Size consistency of a 2-RDM bound: one B–C σ bond and one C–C π bond of vinylborane with its H4–C1–C2–B dihedral at 65°, far from the π electrons of thionyl imide with its N–S–O angle at 140°

A. Vinylborane (C₂H₅B, SMILES C=CB, with its heavy atoms numbered from the left), turned about its C1–C2 bond so that the dihedral H4–C1–C2–B is 65° (from 0°). Bond lengths in Å: C1–C2 1.33; C2–B 1.54. We keep 4 electrons in 4 localized RHF/6-31G* orbitals, and freeze the other 18. Filled in the mean field: 1 = σ(C2–B), 2 = π(C1–C2). Empty: 3 = π*(C1–C2), 4 = σ*(C2–B).

B. Thionyl imide (HNOS, SMILES N=S=O), with its N–S–O angle set to 140°. Bond lengths in Å: N–S 1.52; S–O 1.44. We keep 4 electrons in 3 localized RHF/cc-pVDZ orbitals, and freeze the other 28. Filled in the mean field: 5 = p(O), 6 = π(N–S). Empty: 7 = π*(N–S–O).

H = Σ h_pq E_pq + ½ Σ (pq|rs)(E_pq E_rs − δ_qr E_ps), where E_pq = a_p†a_q + b_p†b_q, and a and b annihilate up and down electrons. Our bounds are for this finite model, defined by these rounded integrals, with h_pq = h_qp, (pq|rs) = (qp|rs) = (rs|pq) and all others zero. All energies are in millihartree.
h11 = −2074, h22 = −1563, h33 = −1281, h44 = −1088, h55 = −1677, h66 = −1492, h77 = −1271, h12 = −89, h13 = 30, h14 = −182, h23 = 221, h24 = −9, h34 = −53, h56 = −82, h57 = −45, h67 = 47
(11|11) = 671, (11|22) = 400, (11|33) = 386, (11|44) = 583, (22|22) = 421, (22|33) = 441, (22|44) = 371, (33|33) = 509, (33|44) = 357, (44|44) = 557, (55|55) = 629, (55|66) = 257, (55|77) = 366, (66|66) = 479, (66|77) = 419, (77|77) = 425
(12|12) = 30, (13|13) = 25, (14|14) = 127, (23|23) = 122, (24|24) = 13, (34|34) = 14, (56|56) = 16, (57|57) = 88, (67|67) = 119
(11|12) = 10, (11|13) = −20, (11|14) = 58, (11|23) = −111, (11|24) = −1, (11|34) = −9, (22|12) = 11, (22|13) = −7, (22|14) = 66, (22|23) = −25, (22|24) = 6, (22|34) = −8, (33|12) = 7, (33|13) = −3, (33|14) = 83, (33|23) = 21, (33|24) = 8, (33|34) = −9, (44|12) = 12, (44|13) = −19, (44|14) = 32, (44|23) = −98, (44|24) = 1, (44|34) = −10, (55|56) = 19, (55|57) = 135, (55|67) = −55, (66|56) = −21, (66|57) = −65, (66|67) = 62, (77|56) = −4, (77|57) = −17, (77|67) = 20
(12|13) = −25, (12|14) = −5, (12|23) = −3, (12|24) = 8, (12|34) = −15, (13|14) = 3, (13|23) = 7, (13|24) = −10, (13|34) = 16, (14|23) = −36, (14|24) = 4, (14|34) = −7, (23|24) = −1, (23|34) = 7, (24|34) = −11, (56|67) = −40, (57|67) = −17

A and B are so far apart that they don't interact, but we treat them as one system, with one electron removed, so N = 7. Does the error of a lower bound add over the two, and how cheaply can we bound the energy E of the lowest doublet to within 0.5, using no density matrix that covers a whole molecule? The variational 2-RDM (two-electron reduced density matrix) lower bound, or bootstrap, is a semidefinite program. Its unknowns are the one- and two-body moments (expectation values), and it minimizes ⟨H⟩ under conditions that the true state meets. The moments that it finds, the minimizer, need not be those of any state. They can be taken real, and averaged over spin rotations, the changes of orbitals' signs that leave H unchanged and a common phase of A's orbitals. For an open shell, averaging over rotations makes the program smaller but the bound weaker. We start with the sum rules ⟨N⟩ = 7, ⟨E_pq N⟩ = 7⟨E_pq⟩ and ⟨S²⟩ = ¾, and with ⟨O†O⟩ ≥ 0 for every O that removes two electrons (the P condition), adds two (Q) or moves one (G). At each step we try further conditions, going on to larger ones, up to a limit, if none gains much. We shortlist them by their results, and from that list keep the cheapest that meets the target, or else the cheapest that gains at least nine tenths as much as the best.

For orbital 1, say, α1 = a1†a1, β1 = b1†b1, α1′ = 1 − α1, n1 = E11, m1 = 2 − n1, q1 = n1 − 1, S1 is its spin, and z1, s1 and d1 project on zero, single and double occupation. A configuration lists the number of electrons in each orbital. The upper bound comes from a trial state, here the lowest doublet eigenvector, at −8573.37. Its main configurations, with their weights rounded down, are 2100220 86.7%, 1200220 6.3%, 2100202 2.6%, 2100022 0.80%, 2100112 0.70%, 2010220 0.60%. Numbers are computed in floating point unless they are called proved. Proved bounds are rounded outwards. Unproved energies and gains can be off by 1 in their last digit, as we round them so that they add up. Working uses the printed numbers, an expectation value given without working uses the unrounded moments, and a 0 may be a small number rounded.

The best way to share the electrons is A with 3 electrons and spin ½, at −4307.9372, and B with 4 electrons and spin 0, at −4265.4376. On each alone, P, Q and G leave gaps of 1.01 and 0.00, which add up to 1.01. H has no terms that link A and B, so equally good minimizers can differ in the moments that do, and a difference or violation there may cost no energy.

Step 1. P, Q and G give −8611.36, which leaves a gap of 37.99. We show a few of the moments, rounded, in units of 10⁻³. We mostly pick ones that differ a lot from the trial state's, or that a test below depends on.
moment | meaning | trial state | minimizer
q2 | excess electrons in π(C1–C2) of A | 60 | 334
s2 | π(C1–C2) of A singly occupied | 924 | 643
m5n7 | holes in p(O) of B times electrons in π*(N–S–O) of B | 52 | 202
m6n7 | holes in π(N–S) of B times electrons in π*(N–S–O) of B | 133 | 259
q2n3 | excess electrons in π(C1–C2) of A times electrons in π*(C1–C2) of A | −8 | −94
E65 | an electron from p(O) of B to π(N–S) of B | 32 | 187
E75 | an electron from p(O) of B to π*(N–S–O) of B | −42 | −84
Against the trial state, the minimizer changes the terms of H that move no electrons by +52.5. Among the others, it saves most on moving an electron from p(O) of B to π(N–S) of B (−25.1), then an electron from p(O) of B to π*(N–S–O) of B (−22.9), then a pair from π(C1–C2) of A to π*(C1–C2) of A (−22.8).

From the trial state to the minimizer, A's mean number of electrons goes 3.0000 → 3.3774, its variance 0.0000 → 0.0426 and its squared spin 0.7500 → 0.5403. A's energy changes by −165.88, and B's by +127.89.

At each step we separately build a bound on each molecule's own energy, and may reserve a numbered test for one of them, even if other kinds of test promise more. To find the other numbered tests, we scan thousands of simple inequalities at the minimizer, and pick a few that it breaks, favouring short ones with a large estimated gain.

(1) X = α2 + β2 + β3 + β4 − β1′ − 1 takes integer values, so X(X − 1) ≥ 0.
⟨½X(X − 1)⟩ = ⟨1 + 2 β1′ − α2 − β2 − β3 − β4 − β1′α2 − β1′β2 − β1′β3 − β1′β4 + α2β2 + α2β3 + β2β3 + α2β4 + β2β4 + β3β4⟩ = 1000 + 2(41) − 667 − 667 − 52 − 10 − 36 − 40 − 13 − 9 + 345 + 3 + 3 + 2 + 3 + 4 = −52, which is impossible. The trial state gives 5.2.

(2) X = m5 + m6 − n7, or 4 less the electrons in molecule B, takes integer values, so X² ≥ X.
⟨X⟩ = ⟨m5 + m6 − n7⟩ = 257 + 284 − 164 = 377
⟨X²⟩ = ⟨m5 + m6 + n7 + 2 z5 + 2 z6 + 2 d7 + 2 m5m6 − 2 m5n7 − 2 m6n7⟩ = 257 + 284 + 164 + 2(34) + 2(58) + 2(78) + 2(31) − 2(202) − 2(259) = 185
⟨½X(X − 1)⟩ = ½(185) − ½(377) = −96, which is impossible. The trial state gives 0.

(3) Let F be the part of H on molecule B.
Diagonalizing it for each number of electrons and spin that can occur there, and rounding down to eighths, shows that F is at least: (0, 0) 0, (1, ½) −1709.75, (2, 0) −2986, (2, 1) −2938.375, (3, ½) −3837, (3, 3/2) −3621, (4, 0) −4265.5, (4, 1) −4105.625, (5, ½) −4144.375, (6, 0) −3625.
With X = n5 + n6 + n7 − 4, it follows that F ≥ L = −4265.5 − 428 X. This is a subsystem constraint.
As plain numbers, the minimizer has ⟨F⟩ = −4137.55 and ⟨X⟩ = −0.3774, so ⟨F − L⟩ = −4137.55 + 4265.5 + 428(−0.3774) ≈ −33.58, which is impossible. The trial state gives 0.06.

Erdahl's T1 condition is ⟨O†O + OO†⟩ ≥ 0 for any sum O of products of three annihilators. The three-body terms cancel. T2 is like T1, but for products of a creator followed by two annihilators. Braces limit O to some orbitals. Three sets in braces give the orbitals for each of O's three factors. Doublet or quartet limits O to that spin. We can ask that a few orbitals have a positive reduced density matrix, with only the electron numbers and spins that the other orbitals can complete. Its higher moments are new unknowns, shared with any other condition on those orbitals. The Brillouin conditions are ⟨[H, E_pq]⟩ = 0, which holds in any eigenstate.
A condition's cost is its number of Lagrange multipliers: one for an equation or inequality, and r(r + 1)/2 for each spin block with r rows, which makes 3724 for P, Q and G. Its least eigenvalue is that of its matrix at the current minimizer, in the moments' units, with a row for each distinct product of operators. Its gain is the rise in the bound when we add it and solve again. A density matrix has a row for each allowed state. Higher moments are chosen to make the least eigenvalue as large as possible, even where kept conditions share them.
We usually include T1 or T2 on one whole molecule, drawn at random. To search for good orbitals for another condition, we estimate the gains of many choices, solve with up to three of the most promising, and list the best. Other candidates may just take the orbitals of a numbered test. In all we solve with 17 conditions, and list 11.
condition | cost | least eigenvalue | gain
(3) alone | 1 | – | 30.11
(1) alone | 1 | – | 16.29
(2) alone | 1 | – | 31.92
Brillouin conditions | 21 | – | 0.00
doublet T1 on {7}{5,6}{5,6,7} | 21 | −48 | 21.22
(2) for every choice of orbitals | 35 | – | 31.92
T1 on {5,6,7} | 37 | −48 | 31.57
doublet T2 on {5,7}†{6}{5,6,7} | 55 | −7.8 | 0.32
density matrix of {1,5,7} | 105 | −0.68 | 0.86
T2 on {6,7}†{5,6}{5,7} | 126 | −19 | 1.64
T1 on {1,2,3,4} | 220 | −44 | 23.62
Nothing comes from the Brillouin conditions, since P, Q and G are the same in any orbitals, so that no rotation of the minimizer can lower its energy. We keep (2) alone, and the gap falls to 6.07.

Step 2. The unit is now 10⁻⁴.
moment | meaning | trial state | minimizer
m5 | holes in p(O) of B | 264 | 711
q2 | excess electrons in π(C1–C2) of A | 596 | 1180
m5n7 | holes in p(O) of B times electrons in π*(N–S–O) of B | 519 | 998
m6n7 | holes in π(N–S) of B times electrons in π*(N–S–O) of B | 1334 | 1599
E32² | a pair from π(C1–C2) of A to π*(C1–C2) of A | −141 | −583

A's mean number of electrons goes 3.0000 → 3.0657, its variance 0.0000 → 0.0613 and its squared spin 0.7500 → 0.6948. A's energy changes by −28.781, and B's by +22.715.

(4) This tests the amplitude for moving an electron from p(O) of B to π*(N–S–O) of B with the T1 operators u = b5a6a7, v = a5b6a7 and w = a6a7b7, writing (u,v) for ⟨u†v + vu†⟩.
(u,u) = ⟨β5α6α7 + β5′α6′α7′⟩ = ⟨α7 + β5′α6′ − β5′α7 − α6′α7⟩ = 500 + 154 − 240 − 402 = 12
(v,v) = ⟨α5β6α7 + α5′β6′α7′⟩ = ⟨α7 + α5′β6′ − α5′α7 − β6′α7⟩ = 500 + 154 − 259 − 398 = −3, which is already impossible
(w,w) = ⟨α6α7β7 + α6′α7′β7′⟩ = ⟨α6′ − α6′α7 − α6′β7 + α7β7⟩ = 473 − 402 − 398 + 486 = 159
(u,v) = ⟨−a5†b6†b5a6⟩ = −27
(u,w) = ⟨−b7†b5α6′ + b7†b5α7⟩ = −(−53) + 24 = 77
(v,w) = ⟨−a6†b7†b6a5⟩ = 0
For O = 3u + 2v − w, (O,O) = 9(12) + 4(−3) + 159 + 12(−27) − 6(77) − 4(0) = −531, which is impossible. The trial state gives 165.

(5) X = α5′ + α6′ − α7 takes integer values, so X(X − 1) ≥ 0.
⟨½X(X − 1)⟩ = ⟨α7 + α5′α6′ − α5′α7 − α6′α7⟩ = 500 + 127 − 259 − 402 = −34, which is impossible. The trial state gives 0.

We solve with 16 conditions, and list 11.
condition | cost | least eigenvalue | gain
(5) alone | 1 | – | 0.66
(4) with any coefficients | 6 | −38 | 1.04
Brillouin conditions | 21 | – | 0.00
(2) for every choice of orbitals | 35 | – | 0.00
(5) for every choice of orbitals | 35 | – | 0.79
doublet T1 on {5,6,7} | 36 | −127 | 3.48
density matrix of {1,2,3} | 105 | −4.1 | 1.29
(4) for every choice of orbitals | 210 | – | 1.09
T1 on {2,5,6,7} | 220 | −127 | 3.49
doublet T2 on {5,6,7}†{5,7}{6,7} | 231 | −137 | 2.25
T2 on {1,2,3,4} | 2380 | −63 | 3.45
The last addition has cut the gain of (2) for every choice of orbitals from 31.92 to 0.00. We keep doublet T1 on {5,6,7}, and the gap falls to 2.59.

Step 3.
moment | meaning | trial state | minimizer
q2 | excess electrons in π(C1–C2) of A | 596 | 733
q2n3 | excess electrons in π(C1–C2) of A times electrons in π*(C1–C2) of A | −79 | −110
S2·S6 | spin correlation of π(C1–C2) of A and π(N–S) of B | 0 | 36
E32² | a pair from π(C1–C2) of A to π*(C1–C2) of A | −141 | −350
E41² | a pair from σ(C2–B) of A to σ*(C2–B) of A | −1172 | −1295

A's mean number of electrons goes 3.0000 → 3.0160, its variance 0.0000 → 0.0158 and its squared spin 0.7500 → 0.7347. A's energy changes by −9.29, and B's by +6.70.

(6) This tests the amplitude for moving two electrons from π(C1–C2) of A to σ(C2–B) of A and π*(C1–C2) of A with the T1 operators u = a2b2a3, v = a1a3b3 and w = a1b1a2.
(u,u) = ⟨α2β2α3 + α2′β2′α3′⟩ = ⟨1 − α2 − β2 − α3 + α2β2 + α2α3 + β2α3⟩ = 10000 − 5366 − 5366 − 95 + 789 + 11 + 29 = 2
(v,v) = ⟨α1α3β3 + α1′α3′β3′⟩ = ⟨α1′ − α1′α3 − α1′β3 + α3β3⟩ = 464 − 47 − 55 + 51 = 413
(w,w) = ⟨α1β1α2 + α1′β1′α2′⟩ = ⟨α2 + α1′β1′ − α1′α2 − β1′α2⟩ = 5366 + 69 − 436 − 391 = 4608
(u,v) = ⟨−a1†b3†b2a2⟩ = 83
(u,w) = ⟨−a3†b2†b1a1⟩ = −173
(v,w) = ⟨−a3†b3†b1a2⟩ = 274
For O = 18u − 4v + w, (O,O) = 324(2) + 16(413) + 4608 − 144(83) + 36(−173) − 8(274) = −8508, which is impossible. The trial state gives 4380.

We solve with 15 conditions, and list 8.
condition | cost | least eigenvalue | gain
(6) with any coefficients | 6 | −26 | 0.07
T1 on {1}{3,4}{1,2,3,4} | 61 | −25 | 0.43
density matrix of {1,3,4} | 105 | −3.5 | 1.22
density matrices of {1,3,4} and {2,3,4} | 210 | −3.8 | 1.53
T1 on {2,5,6,7} | 220 | −12 | 0.01
T1 on {1,2,3,4} | 220 | −40 | 1.88
doublet T2 on {1,2,3}†{4}{1,2,3,4} | 231 | −30 | 0.55
T2 on {1,2,3,4} | 2380 | −55 | 2.40
We keep T2 on {1,2,3,4}, and the gap falls to 0.19.

In place of our additions, the density matrices of {1,2,3,4} and {5,6,7} would treat each molecule exactly, cost 1048 and leave 0.00. Since H conserves A's number of electrons, we could also fix it with further sum rules, and take the least of the bounds for all possible numbers. For those nearest the trial state's, P, Q and G alone then give −7697.37 for 2, −8574.44 for 3 and −8520.29 for 4.

T2′ extends T2 by letting each of its two squares add its own single annihilators, on any of the same orbitals, to O.
Our three additions cost 2417, and meet the target. Leaving out each addition in turn would lose 6.11, 2.43 and 2.40. For comparison, P, Q and G would leave 1.01 with all of T1 at a cost of 6958, or 24.19 with all of T2′ at a cost of 74781.

For the member of the multiplet with Sz = S, which S₊ annihilates, instead of the average over rotations, P, Q and G alone would cost 10675 and leave an energy gap of 20.29.

For the conditions that we kept, the Lagrange multipliers write H as a constant plus terms with nonnegative expectation values (a sum-of-squares certificate, too long to print). Rounding them and the trial state, checking in exact arithmetic and rounding the result outwards proves −8573.57 ≤ E ≤ −8573.37.
Evaluating the certificate in the trial state shows where the remaining gap is, rounded so as to add up: 0.01 in P, 0.02 in Q, 0.10 in G and 0.06 in T2 on {1,2,3,4}. The other conditions have under 0.01 each.